He₂³⁺ at a bond length of 3, lowest πg state: finding a lower bound with a short, complete proof

An electron moves around two fixed nuclei on the z axis: A, of charge 2, at z = −1.5, and B, of charge 2, at z = 1.5. Its distances are a from A and b from B. E is the lowest level with angular momentum 1 about the z axis that is odd in z. In atomic units, without the constant Coulomb energy between A and B,
  H = −∇²/2 + V, with V = −2/a − 2/b.
A large variational calculation gives a computed E, which guides the searches but is not used in the proofs. The task is to prove a lower bound without a basis set, and to find an upper bound.

Use the prolate spheroidal coordinates λ = (a + b)/3 and μ = (a − b)/3, and let p = λ² − μ², so that λ ≥ 1, −1 ≤ μ ≤ 1 and V = −8λ/(3p). The lowest state is unique and has no nodes beyond those that its symmetry forces, so it is χ times a function of λ and μ that is even in μ, where χ = (x + iy)z. As ∇²χ = 0, ∇²(χf) = χΔf, where Δf = ∇²f + 2∇χ·∇f/χ. Then
  |∇λ|² = 4(λ² − 1)/(9p), |∇μ|² = 4(1 − μ²)/(9p), ∇λ·∇μ = 0, Δλ = 8λ/(3p) − 8/(9λp), Δμ = 8/(9μp) − 8μ/(3p).

The local energy of φ = χ exp(−S) is
  W = Hφ/φ = V + ΔS/2 − |∇S|²/2.
For any state ψ of this form, integration by parts gives ⟨ψ|H − W|ψ⟩ = ∫|∇ψ − ψ∇φ/φ|²/2 ≥ 0, so E ≥ inf W (Barta's inequality). Here S must be finite inside the region. It may have cusps, but no kink across a surface, which would add a delta function to W. To be checked by hand, the proof must be short, so allow at most 15 terms in the numerator of W minus a constant, as one fraction in λ and μ. Limits are for ε → 0⁺. Proved bounds are rounded outwards, the window comes from the printed bounds, and its percentage is rounded up.

A beam search adds simple terms to S one at a time, within that limit, with constants sized from the variational calculation. At each step it keeps up to three forms of S, judged by their gap to the computed E and the length of the numerator, and in all it tries about 55. The steps below retrace the winning form, and show in hindsight that all but the last fall short of the final bound. Each new term is compared with others that are picked afterwards, from those that do clearly worse, or from the best few of those that are too long for the search.

Start with S = αλ, for which
  W = −4α/(9λp) − 2α²(λ² − 1)/(9p) + 4(α − 2)λ/(3p).
A search over simple configurations finds a few that bound inf W from above.
  At λ = 1 + ε, μ = 1 (at B), εW tends to C₁ = 4α/9 − 4/3, which must not be negative.
  At λ = 1/ε + 1, μ = 0 (far away, in the midplane), W tends to W₁ = −2α²/9.
So inf W ≤ W₁ + 2C₁ = −2α²/9 + 8α/9 − 8/3 = −16/9 − 2(α − 2)²/9. Whatever the coefficients, that is at most −1.77.

Some candidates for a term βf, with all the coefficients optimized (computed):
  f | terms in the numerator | best β | inf W
  ln(1 + λ) | 7 | 2.4 | −1.23
  μ² | 6 | −0.38 | −1.16
  μ²/(1 + μ²) | 21 | −0.83 | −1.48
  ln(2 + λ²) | 11 | 2.5 | −1.43
Another candidate within the limit, μ²/λ, does better at this step. But the winning form has f = μ², for which Δf = 8(3 − 7μ²)/(9p), so that S = αλ + βμ² and
  W = −4α/(9λp) + 4β(1 − μ²)/(9p) + 8β/(9p) − 2α²(λ² − 1)/(9p) + 4(α − 2)λ/(3p) − 8βμ²/(3p) − 8β²μ²(1 − μ²)/(9p).
A search over simple configurations finds a few that bound inf W from above.
  At λ = 1 + ε, μ = 1 (at B), εW tends to C₁ = 4α/9 − 8β/9 − 4/3, which must not be negative.
  At λ = 1/ε + 1, μ = 0 (far away, in the midplane), W tends to W₁ = −2α²/9.
  At λ = 1, μ = 0 (between A and B, in the midplane), W is W₂ = 8α/9 + 4β/3 − 8/3.
So inf W ≤ 2W₁/3 + W₂/3 + C₁/2 = −4α²/27 + 14α/27 − 14/9 = −119/108 − (4α − 7)²/108. Whatever the coefficients, that is at most −1.1.

Some candidates for a term γf, with all the coefficients optimized (computed):
  f | terms in the numerator | best γ | inf W
  ln(λ) | 7 | 0.55 | −0.917
  ln(2 + λ²) | 14 | 1.6 | −0.998
  μ²/(1 + μ²) | 22 | −0.033 | −1.160
The winning form has f = ln(λ), for which Δf = 4(5 − 1/λ²)/(9p), so that S = αλ + βμ² + γ ln(λ) and
  W = −2γ(λ² − 1)/(9λ²p) − 4γ/(9λ²p) − 4α/(9λp) + 4β(1 − μ²)/(9p) + 4(2β + 3γ)/(9p) + 4(α − 2)λ/(3p) − 8βμ²/(3p) − 8β²μ²(1 − μ²)/(9p) − 2(γ/λ + α)²(λ² − 1)/(9p).
A search over simple configurations finds a few that bound inf W from above.
  At λ = 2, μ = 0.75 (1.9 from B), W is W₁ = −32α²/165 − 32αγ/165 − 7β²/110 − 8γ²/165 + 32α/45 − 4β/33 + 152γ/495 − 256/165.
  At λ = 1, μ = 0.5 (between A and B, 0.75 from B), W is W₂ = −2β²/9 + 32α/27 + 20β/27 + 32γ/27 − 32/9.
  At λ = 1, μ = 0 (between A and B, in the midplane), W is W₃ = 8α/9 + 4β/3 + 8γ/9 − 8/3.
So inf W ≤ 2189W₁/2380 + 717W₂/11900 + W₃/50 = −1592α²/8925 − 1592αγ/8925 − 1027β²/14280 − 398γ²/8925 + 796α/1071 − 1076β/26775 + 398γ/1071 − 15124/8925, which is concave. Whatever the coefficients, that is at most −0.9147.

Some candidates for a term δf, with all the coefficients optimized (computed):
  f | terms in the numerator | best δ | inf W
  ln(2 + μ) + ln(2 − μ) | 17 | −0.21 | −0.9153
  μ⁶ | 11 | 0.0045 | −0.9156
  ln(1 + μ²) | 17 | −0.033 | −0.9154
  ln(2 + λ²) | 15 | −0.20 | −0.9128
The winning form has f = ln(2 + λ²), for which Δf = (8(7λ² − 3)/(2 + λ²) + 16(λ² − λ⁴)/(2 + λ²)²)/(9p), so that S = αλ + βμ² + γ ln(λ) + δ ln(2 + λ²).
The optimum has α ≈ 2.02, β ≈ −0.295, γ ≈ 0.548 and δ ≈ −0.200. To leave room to round the coefficients, aim for E ≥ −0.913. No short proof of that is found, so settle for E ≥ −0.914.

Round the coefficients to fractions one at a time, optimizing the rest again. Repeat with larger denominators, and keep the shortest proof found. With S = 2.02λ − 0.3μ² + 0.55 ln(λ) − 0.2 ln(2 + λ²),
  p(V + 0.914) = 457λ²/500 − 8λ/3 − 457μ²/500
  pΔS/2 = −11/(90λ²) − 202/(225λ) + 11/18 + 202λ/75 + 4/(15(2 + λ²)) − 28λ²/(45(2 + λ²)) − 8λ²/(45(2 + λ²)²) + 8λ⁴/(45(2 + λ²)²) + 14μ²/15 − 2/5
  p|∇S|²/2 = 2(0.55/λ + 2.02 − 0.4λ/(2 + λ²))²(λ² − 1)/9 + 2μ²(1 − μ²)/25
The variables separate, as p(W + 0.914) = F + G with
  F = −11/(90λ²) − 202/(225λ) + 11/18 + 2λ/75 + 457λ²/500 + 4/(15(2 + λ²)) − 28λ²/(45(2 + λ²)) − 8λ²/(45(2 + λ²)²) + 8λ⁴/(45(2 + λ²)²) − 2(0.55/λ + 2.02 − 0.4λ/(2 + λ²))²(λ² − 1)/9
  G = −2/5 − 91μ²/1500 + 2μ⁴/25
Numerically, F is lowest near λ = 1.00, at 0.4133, and G near μ = 0.62, at −0.4115. As p > 0, it is enough to prove F ≥ 0.412 and G ≥ −0.412.
Clearing the denominators of F,
  N = 45000λ²(2 + λ²)²(F − 0.412) = −9900 − 72720λ + 192256λ² − 189120λ³ + 139785λ⁴ − 86100λ⁵ + 30843λ⁶ − 4860λ⁷ + 326λ⁸
Put λ = 1 + v, with v ≥ 0. Then
  N = 510 + 26718v − 27681v² − 25964v³ + 24650v⁴ + 15154v⁵ + 5951v⁶ − 2252v⁷ + 326v⁸
Rounding each coefficient down gives N ≥ 10Q, where
  Q = 51 + 2600v − 2800v² − 2600v³ + 2400v⁴ + 1500v⁵ + 590v⁶ − 230v⁷ + 32v⁸
    Its terms come closest to cancelling near v = 0.8, so try simple squares, including some that are small there, and choose among them by linear programming:
    = 260v²(2 − 3v)² + 96v(4 − 5v)² + 160v(2 − 3v²)² + 23v⁶(5 − v)² + 51 + 424v + 40v³ + 60v⁴ + 60v⁵ + 15v⁶ + 9v⁸
Clearing the denominators of G,
  M = 1500(0.412 + G) = 18 − 91μ² + 120μ⁴
Using the symmetry, take 0 ≤ μ ≤ 1. Then
  M = 18 − 91μ² + 120μ⁴
    Its terms come closest to cancelling near μ² = 0.39, so try simple squares, including some that are small there, and choose among them by linear programming:
    = 4(2 − 5μ²)² + 2(1 − 3μ²)² + μ² + 2μ⁴
In the final forms, every term is a product of squares and of factors that are nonnegative in the allowed ranges, so W ≥ −0.914 everywhere, and E ≥ −0.914.

For an upper bound, try ψ = χP exp(−S), with S = αλ and P a polynomial. With the parameters optimized (computed), a constant polynomial gives −0.90393.
For one more term in it, seven candidates are tried. The best, and a few of those that do clearly worse, would give:
  μ²: −0.90951
  λμ²: −0.90901
  λ²μ²: −0.90819
  λ: −0.90393
  λ³: −0.90443
Keep μ².
The other six are tried for the next term, and are listed in the same way:
  μ⁴: −0.90952
  λ³: −0.91000
  λ²: −0.90989
Keep λ³.

Take S = 7λ/3 and P = 57 + 21μ² + λ³. By the variational principle E ≤ ⟨WP² + |∇P|²/2⟩/⟨P²⟩, where ⟨X⟩ is the mean of X with weight |χ|² exp(−2S). Here
  W = V + ΔS/2 − |∇S|²/2 = −2(42/λ − 49 − 18λ + 49λ²)/(81p)
  P² = 3249 + 2394μ² + 114λ³ + 441μ⁴ + 42λ³μ² + λ⁶
  |∇P|²/2 = 2(196(μ² − μ⁴) − λ⁴ + λ⁶)/p
The volume element times |χ|² is proportional to λ²μ²(1 − μ²)(λ² − 1)(λ² − μ²), with μ from 0 to 1 and λ from 1 to ∞. Every integrand is then a polynomial times exp(−kλ), and the integrals Aₙ of λⁿ exp(−kλ) obey Aₙ = A₀ + nAₙ₋₁/k.
With the exact means, ⟨P²⟩ ≈ 5546.04 and ⟨WP² + |∇P|²/2⟩ ≈ −5046.64, which proves E ≤ −0.90995.

Together, −0.914 ≤ E ≤ −0.90995, a window of 0.00405. The continuum for this symmetry starts at 0, so the state is bound, and the window is at most 0.45% of its binding energy.